LiHe⁴⁺ at a bond length of 0.4 in a magnetic field of 15: a lower bound from the local energy, built term by term

An electron moves around two fixed nuclei on the z axis: A, of charge 3, at z = −0.2, and B, of charge 2, at z = 0.2. Its distances are a from A, b from B and ρ from the axis. A magnetic field of strength 15 is parallel to z. In the symmetric gauge, and with spin left out, it adds 15²/8 times the squared distance from the axis. E is the lowest level with angular momentum 0 about the z axis. In atomic units, without the constant Coulomb energy between A and B,
  H = −∇²/2 + V, with V = −3/a − 2/b + 225ρ²/8.
A large variational calculation gives E ≈ −6.61226 (computed), and the continuum starts at 7.5. The task is to prove a lower bound without a basis set.

Use the prolate spheroidal coordinates λ = 5(a + b)/2 and μ = 5(a − b)/2, and let p = λ² − μ², so that λ ≥ 1, −1 ≤ μ ≤ 1 and V = 9(1 − μ²)(λ² − 1)/8 − 25λ/p + 5μ/p. The lowest state is unique and has no nodes, so it is a function of λ and μ. With Δ = ∇²,
  |∇λ|² = 25(λ² − 1)/p, |∇μ|² = 25(1 − μ²)/p, ∇λ·∇μ = 0, Δλ = 50λ/p, Δμ = −50μ/p.

The local energy of φ = exp(−S) is
  W = Hφ/φ = V + ΔS/2 − |∇S|²/2.
For any state ψ of this form, integration by parts gives ⟨ψ|H − W|ψ⟩ = ∫|∇ψ − ψ∇φ/φ|²/2 ≥ 0, so E ≥ inf W (Barta's inequality). Here S must be finite inside the region. It may have cusps, but no kink across a surface, which would add a delta function to W. W is concave in the coefficients of S, so optimizing them is a convex problem with one constraint for each configuration, and only a few constraints are active. Adding a multiple of f to S changes W at the rate Δf/2 − ∇S·∇f. It can raise the best bound by at most its coefficient times the sum of these rates, weighted by the active constraints' Lagrange multipliers. Limits are for ε → 0⁺. Where W diverges, the constraint is that its leading coefficient is not negative, and the rates are those of that coefficient. The rates use the printed coefficients. Multipliers and optimized values are only computed. The multipliers add up to 1, apart from those where W diverges, and negligible ones are left out. “Proved” means that W ≥ the bound, with its denominators cleared, was verified rigorously for all configurations by Bernstein subdivision. Proved bounds are rounded down, and the gaps and their percentages come from the bounds and E as printed.

Start with S = αλ + βμ, for which
  W = −25α²(λ² − 1)/(2p) − 25β²(1 − μ²)/(2p) + 9(1 − μ²)(λ² − 1)/8 + 25(α − 1)λ/p + 5(1 − 5β)μ/p.
With β = 0.2 and α = 1, E ≥ −12.5 is proved, which leaves a gap of 5.9 to the computed E.
At the optimum, the active constraints are:
  (1) λ = 3, μ = 1 (on the axis, 0.40 from B): W = −25α²/2 + 75α/8 − 25β/8 − 35/4, multiplier 1
  (2) λ = 1, μ = ε − 1 (at A): εW → 25α/2 + 25β/2 − 15, multiplier 0.75
  (3) λ = 1 + ε, μ = 1 (at B): εW → 25α/2 − 25β/2 − 10, multiplier 0.5
Constraint (1) lies on μ = 1, where
  W = −25α²/2 + 5(1 − 5β)/(λ² − 1) + 25(α − 1)λ/(λ² − 1).

Each new term comes from a scan of simple ones, with constants sized from the variational wave function. Every candidate in turn is added, with all the coefficients roughly optimized, and one is picked by how much of the gap it closes, with a penalty for a long Δf. The other candidates shown are sampled afterwards, favouring those that gain, but leaving out any that beat it or nearly tie. Pairs of the candidates shown are tried too, though some may be skipped. A pair is kept only if it looks clearly better than those tried that include the term picked and have no tiny coefficient. The search also tries dropping a term that it added earlier, or changing any constant in it. These tries are reported only when they are adopted.

Round 1. About 70 candidates are tried for a term γf, including these:
  f = ln(5 + λ), Δf = (50λ/(5 + λ) − 25(λ² − 1)/(5 + λ)²)/p.
  f = λ²(1 − μ²), Δf = −50(1 − 2λ² − μ²)/p.
  f = μ², Δf = 50(1 − 3μ²)/p.
  f = λ(1 − μ²)(λ² − 1)/(0.5 + λ), Δf = (−50(3λ − 5λ³ − λμ² + 3λ³μ²)/(0.5 + λ) − 50(1 − 5λ² − μ² + 4λ⁴ + 5λ²μ² − 4λ⁴μ²)/(0.5 + λ)² + 50(λ − 2λ³ − λμ² + λ⁵ + 2λ³μ² − λ⁵μ²)/(0.5 + λ)³)/p.
With all the coefficients optimized again:
  f | rates at (1), (2), (3) | weighted sum | best γ | bound
  ln(5 + λ) | −2.15, 2.08, 2.08 | 0.45 | no gain (meaning under about 1% of what is left to gain)
  λ²(1 − μ²) | 56, 25, 25 | 87 | 0.065 | −8.0
  μ² | −6.3, −25, −25 | −38 | −0.14 | −9.1
  λ(1 − μ²)(λ² − 1)/(0.5 + λ) | 43, 0, 0 | 43 | 0.073 | −9.8
Keep λ²(1 − μ²), so that S = αλ + βμ + γλ²(1 − μ²).
With γ = 0.064, β = 0.2 and α = 0.872, E ≥ −8.03 is proved, which leaves a gap of 1.4.
At the optimum, the active constraints are:
  (1) λ = 2.18, μ = −0.63 (0.31 from A): multiplier 1
  (2) λ = 1 + ε, μ = 1 (at B): εW → 25α/2 − 25β/2 + 25γ − 10, multiplier 0.46
  (3) λ = 1, μ = ε − 1 (at A): εW → 25α/2 + 25β/2 + 25γ − 15, multiplier 0.33

Round 2. About 70 candidates are tried for a term δf, including these:
  f = μ⁴/λ², Δf = 150(2μ²/λ² − μ⁴/λ⁴ − 3μ⁴/λ²)/p.
  f = λ/(0.5 + λ), Δf = 100(2 + λ)/((1 + 2λ)³(λ² − μ²)).
  f = (1 − μ²)(λ² − 1)/(2 + λ), Δf = (100(λ² − μ²)/(2 + λ) + 150(λ − λ³ − λμ² + λ³μ²)/(2 + λ)² + 50(1 − 2λ² − μ² + λ⁴ + 2λ²μ² − λ⁴μ²)/(2 + λ)³)/p.
  f = (1 − μ²)(λ² − 1)/λ, Δf = 50(1/λ³ + 1/λ − μ²/λ³ − 3μ²/λ + 2λμ²)/p.
  f = 1/λ², Δf = 50(1/λ² − 3/λ⁴)/p.
With all the coefficients optimized again:
  f | rates at (1), (2), (3) | weighted sum | best δ | bound
  μ⁴/λ² | 2.2, −75, −75 | −57 | −0.024 | −7.55
  λ/(0.5 + λ) | −1.2, 2.8, 2.8 | 1.0 | 0.19 | −7.96
  (1 − μ²)(λ² − 1)/(2 + λ) | −5.7, 0, 0 | −5.7 | −0.27 | −7.11
  (1 − μ²)(λ² − 1)/λ | −11, 0, 0 | −11 | −0.064 | −7.66
  1/λ² | 4.8, −25, −25 | −15 | −0.019 | −7.95
Keep (1 − μ²)(λ² − 1)/(2 + λ), so that S = αλ + βμ + γλ²(1 − μ²) + δ(1 − μ²)(λ² − 1)/(2 + λ).
With δ = −0.27, γ = 0.123, β = 0.22 and α = 0.81, E ≥ −7.12 is proved, which leaves a gap of 0.51.
At the optimum, the active constraints are:
  (1) λ = 1.59, μ = −0.71 (0.18 from A): multiplier 0.69
  (2) λ = 1.44, μ = 1 (on the axis, 0.088 from B): multiplier 0.16
  (3) λ = 3.7, μ = −0.3 (0.68 from A): multiplier 0.15

Round 3. About 70 candidates are tried for a term ηf, including these:
  f = μ³, Δf = 150(μ − 2μ³)/p.
  f = (1 − μ²)(λ² − 1), Δf = 100.
  f = 1/(5 + λ − μ), Δf = −250/((5 + λ − μ)³(λ − μ)).
  f = μ⁶, Δf = 150(5μ⁴ − 7μ⁶)/p.
With all the coefficients optimized again:
  f | rates at (1), (2), (3) | weighted sum | best η | bound
  μ³ | −4.4, −70, −1.7 | −14 | −0.015 | −6.97
  (1 − μ²)(λ² − 1) | 16.6, 50, −183 | −8.0 | −0.0077 | −7.07
  1/(5 + λ − μ) | 0.122, −1.08, 0.347 | −0.037 | −1.0 | −7.09
  μ⁶ | 17, −140, 0.22 | −11 | −0.0017 | −7.09
Keep μ³, so that S = αλ + βμ + γλ²(1 − μ²) + δ(1 − μ²)(λ² − 1)/(2 + λ) + ημ³.
With η = −0.015, δ = −0.25, γ = 0.12, β = 0.24 and α = 0.805, E ≥ −6.99 is proved, which leaves a gap of 0.38.
The search went further, but those steps are left out, as each gained little or was not proved.

In all, S = 0.805λ + 0.24μ + 0.12λ²(1 − μ²) − 0.25(1 − μ²)(λ² − 1)/(2 + λ) − 0.015μ³
gives E ≥ −6.99. The gap is 6.4% of the first one, and 2.7% of the binding energy. Optimized, all the terms give −6.97, and leaving out one that was added earlier would give:
  without λ²(1 − μ²): −12.5
  without (1 − μ²)(λ² − 1)/(2 + λ): −7.82